The 3dσ level of LiHe⁴⁺ at R = 2 bohr

An electron in ℝ³ has H = −½Δ − 3/r_A − 2/r_B in atomic units, with A and B fixed 2 apart. In ξ = (r_A+r_B)/2 and η = (r_B−r_A)/2, 3dσ has axial angular momentum m = 0, no node in ξ and 2 nodes in η. We enclose the 3dσ eigenvalue E.

Bounds are rounded outwards (lower ones down, upper ones up). Gaps and percentages come from the printed numbers, unless stated otherwise.

At R = 0 the level is the 3d state of charge 5, at −25/18. 1sσ, 2pσ and 3dσ never cross, so at large R they end at −9/2 (n = 1 on A), −2 (n = 1 on B) and −9/8 (n = 2 on A), 3dσ with parabolic numbers n₁ = 0, n₂ = 1.

With E = −(1/2)p², 2r_Ar_B(H−E) splits into
X = −∂(ξ²−1)∂ + p²(ξ²−1) − 10ξ on ξ > 1 and Y = −∂(1−η²)∂ + p²(1−η²) − 2η on |η| < 1.
Let α be X's lowest eigenvalue, and β Y's third. Both grow with p, and they cancel at the p of 3dσ. So any p and λ with α ≥ λ ≥ −β prove E ≥ −(1/2)p², and the reverse inequalities prove the reverse.

For a lower bound take p = 1.96 and λ = −8, and put ν = 10/2p = 125/49 and x = 3.92(ξ−1). Expand in Laguerre functions, f = e^(−x/2) Σ cₖLₖ(x). X is the diagonal 7.84(k+1/2) − ν(ν−1) − 10, plus D†D with D = x d/dx + x/2 − 76/49. D†D is a sum of squares that link neighbouring k. Dropping the squares that reach k ≥ 2 can only lower X + 8. It leaves a diagonal tail ≥ 13.6 and this form, exact in the proof and rounded here:
−2.037c₀² + 5.803c₁² + (1.551c₀ + c₁)².
Gaussian elimination, here and below on the exact form, gives the pivots 0.369 (c₀), 0.284 (c₁). Each negative one counts an eigenvalue under λ, and with no negative pivot, α ≥ −8.

On series Σ (2l+1)uₗPₗ(η) of Legendre polynomials, Y − 8 has the form Σ [(2l+1)(l²+l−10)uₗ² + 2(l+1)(uₗ−uₗ₊₁)² + 3.8416(l+1)(l+2)(uₗ−uₗ₊₂)²/(2l+3)]. Dropping the squares that reach l ≥ 6 leaves a tail ≥ 32 and this symmetric 6×6 band matrix:
l | diagonal | to l+1 | to l+2 | pivot
0 | −5.439 | −2 | −2.561 | −5.44
1 | −13.39 | −4 | −4.610 | −12.7
2 | −0.8533 | −6 | −6.586 | 1.09
3 | 41.15 | −8 | −8.537 | 21.0
4 | 114.6 | −10 | – | 7.86
5 | 238.5 | – | – | 154
With 2 negative pivots, β ≥ 8 and E ≥ −(1/2)(1.96)² ≥ −1.921.

For an upper bound keep every square, but set the coefficients with k ≥ 2 or l ≥ 6 to zero, which can only raise α and β. At p = 1.95, λ = −8 and ν = 100/39, X + 8 gives
−2.111c₀² + 5.689c₁² + (1.564c₀ + c₁)² + (0.5641c₁)²,
which is about −0.14 at (c₀, c₁) = (4, −1), so α < −8. Y − 8 gives Σ [(2l+1)(l²+l−10)uₗ² + 2(l+1)(uₗ−uₗ₊₁)² + 3.8025(l+1)(l+2)(uₗ−uₗ₊₂)²/(2l+3)]:
l | diagonal | to l+1 | to l+2 | pivot
0 | −5.465 | −2 | −2.535 | −5.47
1 | −13.44 | −4 | −4.563 | −12.7
2 | −0.9464 | −6 | −6.519 | 0.972
3 | 41.01 | −8 | −8.45 | 18.0
4 | 124.9 | −10 | – | −11.4
5 | 262.7 | – | – | 333
With 3 negative pivots, β < 8 and E < −1.901.

Keeping N Laguerre and L Legendre terms, and tuning p, gives these bounds on E. The spreads are the distances between the two bounds on α, and on β, at the true p.
N | L | α spread | β spread | lower | upper | gap/(−E) | time
0 | 0 | – | – | −5.66 | none | – | 6 ms
2 | 4 | 0.02 | 1 | −2.37 | −1.88 | 26% | 8 ms
2 | 6 | 0.02 | 0.008 | −1.9150 | −1.9078 | 0.38% | 7 ms
3 | 8 | 4×10⁻⁵ | 6×10⁻⁶ | −1.908992 | −1.908977 | 0.00079% | 6 ms
4 | 10 | 7×10⁻⁷ | 2×10⁻⁹ | −1.90898100 | −1.90898077 | 1.2×10⁻⁵% | 7 ms
5 | 10 | 3×10⁻⁸ | 2×10⁻⁹ | −1.9089808539 | −1.9089808445 | 4.9×10⁻⁷% | 7 ms
The first row, with no squares, solves 2p + 5/p − 25/p² = 6. With long cuts but one whole group of squares omitted, the bound is −3.13 without p²(1−η²) (64% too low), −2.60 without 2(1−η) (36% too low) and −2.41 without D†D (26% too low).

Uncertified, the eigenfunctions of X and Y for 3dσ have ⟨ξ⟩ = 1.392, ⟨ξ²⟩ = 2.075, ⟨η⟩ = −0.020 and ⟨η²⟩ = 0.458. So ⟨1/r_A⟩ = (1.392 − 0.020)/(2.075 − 0.458) = 0.848, ⟨1/r_B⟩ = (1.392 + 0.020)/(2.075 − 0.458) = 0.873. Their unrounded values give ⟨−½Δ⟩ = 2.38 and, by the virial theorem, dE/dR = −0.24.

Changing the number of η nodes from 2, cuts that reach a gap of 0.01% before rounding give:
level | ξ, η nodes | p | N | L | E
1sσ | 0, 0 | 3.3 | 2 | 8 | [−5.5097, −5.5093]
2pσ | 0, 1 | 2.7 | 2 | 6 | [−3.5201, −3.5198]
3dσ | 0, 2 | 2.0 | 3 | 7 | [−1.9091, −1.9089]
4fσ | 0, 3 | 1.3 | 4 | 7 | [−0.85886, −0.85881]
5gσ | 0, 4 | 1.0 | 5 | 8 | [−0.51491, −0.51490]